A sum of squares for the XY model in a field on a star with three arms

Each site has a spin ½ with Pauli matrices X, Y, Z, and a string is a product of these. Enclose the lowest eigenvalue E₀ of
  H = X₁X₂ + X₁X₃ + X₁X₄ − Y₁Y₂ − Y₁Y₃ + 2Y₁Y₄ − 4Z₁ − Z₂ − Z₃ − 4Z₄

Bounds are rounded outwards (lower ones down, upper ones up). Unless stated otherwise, percentages come from the rounded numbers as printed.

Giving each term its own lowest eigenvalue, E₀ ≥ −17. The aim is to write the energy as a constant plus squares A†A, whose means cannot be negative. H is unchanged by the site permutation (2 3). Average the ground state over the group that this generates, and write ≃ between operators that then have equal means. Then H ≃ 2X₁X₂ + X₁X₄ − 2Y₁Y₂ + 2Y₁Y₄ − 4Z₁ − 2Z₂ − 4Z₄. In A†A, two strings with real coefficients leave a cross term only if they commute, and a relative factor i reverses that. Take
  A₁ = 2X₁X₄ + 4Z₁ + iY₁X₄ − 4Z₁Z₄
    A₁†A₁ = 37 − 4Z₁ + 16Y₁Y₄ + 8X₁X₄ − 32Z₄
  A₂ = 9 + 2X₁X₂ − 2Y₁Y₂ − 8Z₂
    A₂² = 153 + 36X₁X₂ − 36Y₁Y₂ − 144Z₂ + 8Z₁Z₂
  A₃ = 9Y₁ − 3Y₃ − 7iX₁ − 3iZ₁X₂
    A₃†A₃ = 148 − 54Y₁Y₃ − 126Z₁ + 54X₁X₂ ≃ 148 − 54Y₁Y₂ − 126Z₁ + 54X₁X₂
Let W = 9A₁†A₁ + A₂² + 2A₃†A₃, and compare it with the energy term by term:
operator | coefficient in W | in 72H
X₁X₂ | 36 + 2·54 = 144 | 144
X₁X₄ | 9·8 = 72 | 72
Y₁Y₂ | −36 + 2·(−54) = −144 | −144
Y₁Y₄ | 9·16 = 144 | 144
Z₁ | 9·(−4) + 2·(−126) = −288 | −288
Z₂ | −144 | −144
Z₄ | 9·(−32) = −288 | −288
Z₁Z₂ | 8 | 0
1 | 9·37 + 153 + 2·148 = 782 | 0
So 72H ≃ W − 782 − 8Z₁Z₂. As ⟨W⟩ ≥ 0 and no string's mean exceeds 1 in size, E₀ ≥ (−782 − 8)/72 = −395/36 ≥ −10.9723.

For an upper bound, start from the state with Z₁ = Z₂ = Z₃ = Z₄ = 1. With c = cos θ and s = sin θ, U = exp(iθG/2) has U†PU = cP + i·sPG if P anticommutes with G. Apply U in turn for
  G = X₁Y₂, c₁ = 12/13, s₁ = 5/13
  G = X₁Y₃, c₂ = 12/13, s₂ = 5/13
Only products of the fixed strings have nonzero means in the starting state, so ⟨X₁X₂⟩ = −s₁ = −5/13, ⟨X₁X₃⟩ = −s₂ = −5/13, ⟨X₁X₄⟩ = ⟨Y₁Y₄⟩ = 0, ⟨Y₁Y₂⟩ = s₁c₂ = 60/169, ⟨Y₁Y₃⟩ = c₁s₂ = 60/169, ⟨Z₁⟩ = c₁c₂ = 144/169, ⟨Z₂⟩ = c₁ = 12/13, ⟨Z₃⟩ = c₂ = 12/13, ⟨Z₄⟩ = 1. This gives ⟨H⟩ = −5/13 − 5/13 − 60/169 − 60/169 − 4·(144/169) − 12/13 − 12/13 − 4 = −1814/169 ≤ −10.7337.

Hence −10.9723 ≤ E₀ ≤ −10.7337, a gap of 2.2% of the trial energy's depth below the spectrum's mean (at 0). Numerically (uncertified) E₀ ≈ −10.8593, so the upper bound has 53% of the slack. Of the unrounded lower bound's slack in the ground state, in shares rounded to add up, the squares in turn hold 37%, 16%, 39%, and the leftover terms 8%.